Is there a gap in a weighted Motzkin chain?

Each site of an infinite chain has the states |0⟩, |u⟩, |d⟩, and H = Σhᵢ, where hᵢ acts on 2 consecutive sites as P₁ + P₂ + P₃ + P₄, with orthogonal projectors on
P₁: |0u⟩ − 2|u0⟩
P₂: |d0⟩ − 2|0d⟩
P₃: 2|00⟩ − 3|ud⟩
P₄: |du⟩
Bound Δ, the infimum of the positive spectrum over all finite defects and domain walls between zero-energy states.

All bounds are rounded outwards (lower ones down, upper ones up). The percentage width comes from the printed bounds, as does the percentage after “at least”, which is rounded down.

The moves conserve the count N(u) − N(d). Up to period 3, the repeating patterns on which no term acts are u and d.

Upper bounds. H maps a finite defect in such patterns only to other shapes and positions of it, and any positive level among these is at least Δ (z is the Bloch phase per step, tried at ±1). A search of hundreds of defects for low levels gave these examples:
- …ddd uuu… cannot move. On it H = 1.
- …uuu 0 uuu… only hops, in steps of 1. On it 5H = 5 − 2z − 2z⁻¹. At z = 1 this is 1/5.

On 3 sites, h₁+h₂ splits the strings on which it acts into connected classes:
000 0ud u0d ud0: [[40,−30,0,−30], [−30,58,−26,0], [0,−26,104,−26], [−30,0,−26,58]]/65, eigenvalues 0, 58/65, 72/65, 2
00u 0u0 u00 uud udu (and 1 more with this spectrum): [[33,−26,0,0,−30], [−26,65,−26,0,0], [0,−26,72,−30,0], [0,0,−30,45,0], [−30,0,0,0,110]]/65, characteristic polynomial (x − 1)(4225x⁴ − 16900x³ + 20449x² − 7098x + 576), eigenvalues 0.117, 0.384, 1, 1.62, …
0uu u0u uu0 (and 1 more with this spectrum): [[1,−2,0], [−2,5,−2], [0,−2,4]]/5, eigenvalues 0, 3/5, 7/5
0du d0u du0: [[9,−2,0], [−2,2,−2], [0,−2,9]]/5, eigenvalues 1/5, 9/5, 2
duu (and 1 more with this spectrum): 1

Lower bounds. Let εₘ be the least nonzero level of m consecutive terms with open ends. Terms more than 1 apart commute, so their products are ≥ 0, and ‖h‖ ≤ 1. Squaring the block and adding its translates, as Knabe did, then gives Δ ≥ (mεₘ − 1)/(m − 1), which no length below makes positive. Gosset and Mozgunov's weights j(m + 1 − j) on the terms give (28/27)(ε₆ − 3/28) at m = 6. More flexibly, a semidefinite program makes Σᵢⱼhᵢhⱼ/(m − |i − j|) − γΣhᵢ/m + Y⊗1 − 1⊗Y ≥ 0 on the block, where Y acts on the excited states of m − 1 terms, within each class of strings that they connect. Over all translates Y cancels and only distant products are missing, so H² ≥ γH and Δ ≥ γ.
m | largest matrix | εₘ ≥ | in the class of | Gosset–Mozgunov | unknowns in Y | γ | seconds
2 | 5 | 0.1167 | 00u | none | 4 | fails (≈ −0.76) | 0.03
3 | 12 | 0.0402 | 0000 | none | 50 | fails (≈ −0.039) | 0.05
4 | 30 | 0.0783 | 00000 | none | 371 | 0.1903 | 0.2
5 | 76 | 0.1096 | 000000 | none | 2625 | 0.199999 | 3
6 | 196 | 0.1178 | 00uuuuu | 0.0110 | – | not run | 0.2

What mattered at m = 4. Each version of that inequality is limited by a worst block state (uncertified), whose products at distance 0, 1, … add up to about the best γ, in units of its energy.
version | % of its energy in the leading parts of h | products by distance | γ
Y = 0 | P₃: 47.9, P₄: 42.7, P₁: 4.7, P₂: 4.7 | 1.000, −1.174, ≈0, ≈0 | none
no products beyond distance 1 | P₄: 50, P₃: 40, P₁: 5, P₂: 5 | 1.000, −1.273 | none
full | P₄: 52, P₃: 42, P₁: 3, P₂: 3 | 1.000, −1.164, 0.308, 0.047 | 0.1903

So 0.199999 ≤ Δ ≤ 1/5, a width of under 0.001% of the upper bound. The level ε₆ ≤ 0.1179, with 21, 24, 5, 5, 24, 21% of its energy on successive terms (averaged over its degenerate states), lies at least 41% below Δ: the ends put it inside the bulk gap.